Rydberg blockade on a king's graph with vacancies (39 atoms), at detuning Δ = 6

39 atoms sit on a square grid of spacing 1 (dots are empty):
  .  1  2  3  4  5  6
  7  .  8  9  . 10  .
 11 12 13 14 15 16 17
 18 19 20 21 22 23 24
 25 26 27 28  . 29 30
  . 31 32 33 34  . 35
  . 36 37 38  . 39  .
A radius of 1.6 blockades 105 pairs. No such pair may be doubly excited. In units of half the Rabi frequency, H = −Σ σˣᵢ − Δk on the allowed configurations, where k counts excited atoms and Δ = 6. Bound the lowest energy E₀.

Bounds, including those on Hψ/ψ, ⟨k⟩ and the cliques' levels, are rounded outwards (lower ones down, upper ones up). Widths come from the printed bounds.

Keeping the blockade only inside the cliques {1,2,8}, {3,4,9}, {5,6,10}, {7,11,12}, {13}, {14,15,21,22}, {16,17,23,24}, {18,19,25,26}, {20,27,28}, {29,30,35}, {31,32,36,37}, {33,34,38}, {39} enlarges the space, which can only lower the energy. Each clique is then a superatom whose drive grows as √size, with lowest level −(6 + √(36 + 4×4))/2 > −6.606, −(6 + √(36 + 4×3))/2 > −6.465 and −(6 + √(36 + 4×1))/2 > −6.163, so E₀ ≥ −4×6.606 − 7×6.465 − 2×6.163 = −84.005. Keeping it inside the larger parts {1…19} and {20…39}, with 1998 and 2122 states, certified diagonalization gives E₀ ≥ −49.300 − 43.648 = −92.948.

Off-diagonal elements are ≤ 0, so E₀ ≥ min Hψ/ψ for any ψ > 0 (Barta). The N(k) configurations with k excitations leave at most F(k) atoms free to be excited. Take ψ = 2.1ᵏ. Then Hψ/ψ (last column) is lowest for an excited set that leaves the most free:
k | N | F | −k/2.1 − 6k − 2.1F ≥
0 | 1 | 39 | −81.9
1 | 39 | 36 | −82.08
2 | 636 | 33 | −82.26
3 | 5698 | 30 | −82.43
4 | 31,007 | 27 | −82.61
5 | 107,082 | 24 | −82.79
6 | 238,442 | 21 | −82.96
7 | 341,560 | 18 | −83.14
8 | 309,628 | 15 | −83.31
9 | 172,777 | 12 | −83.49
10 | 57,330 | 8 | −81.57
11 | 10,851 | 5 | −81.74
12 | 1069 | 3 | −84.02
13 | 42 | 0 | −84.2
So this ψ gives E₀ ≥ −84.20. From above, ψ = 11.4ᵏ weights the rows by N×129.96ᵏ, mostly k = 11 (1.26%), k = 12 (16.16%) and k = 13 (82.52%). The unrounded weights give ⟨k⟩ ≥ 12.811, so E₀ ≤ −(6 + 2/11.4)⟨k⟩ ≤ −79.11.

Now let ψ be any function of k. Barta gives E₀ ≥ −83.61 if every ratio r(k) = ψ(k+1)/ψ(k) has F(k)r(k) ≤ 83.61 − 6k − k/r(k−1). Rounding each down:
  r(0) = 83.61/39 → 2.143
  r(1) = (83.61 − 6 − 1/2.143)/36 → 2.142
  r(2) = (83.61 − 12 − 2/2.142)/33 → 2.141
  r(3) = (83.61 − 18 − 3/2.141)/30 → 2.14
  r(4) = (83.61 − 24 − 4/2.14)/27 → 2.138
  r(5) = (83.61 − 30 − 5/2.138)/24 → 2.136
  r(6) = (83.61 − 36 − 6/2.136)/21 → 2.133
  r(7) = (83.61 − 42 − 7/2.133)/18 → 2.129
  r(8) = (83.61 − 48 − 8/2.129)/15 → 2.123
  r(9) = (83.61 − 54 − 9/2.123)/12 → 2.114
  r(10) = (83.61 − 60 − 10/2.114)/8 → 2.359
  r(11) = (83.61 − 66 − 11/2.359)/5 → 2.589
  r(12) = (83.61 − 72 − 12/2.589)/3 → 2.325
and finally 83.61 − 78 − 13/2.325 ≈ 0.019 ≥ 0. This is a tridiagonal eigenproblem with squared off-diagonals (k+1)F(k) = 39, 72, 99, 120, 135, 144, 147, 144, 135, 120, 88, 60, 39. Rayleigh's upper bound replaces F(k) by its mean (k+1)N(k+1)/N(k), giving 39, 65.2, 80.6, 87.1, 86.3, 80.2, 70.2, 58.0, 45.2, 33.2, 22.9, 14.2, 6.64.

Barta's and Rayleigh's bounds, each optimized separately, with parameters counted after symmetry and widths relative to the 1.12 that driving provably gains below −78:
  ψ(k), from the two tridiagonal eigenvalues (13 parameters): [−83.61, −79.12], 401%

Elsewhere ψ(k) gives [−8.40, −7.54] at Δ = −4, [−22.50, −16.95] at Δ = 0, [−38.57, −29.96] at Δ = 2 and [−261.91, −260.33] at Δ = 20. For large Δ the ends approach −13Δ − 39/Δ and −13Δ − 6.64/Δ.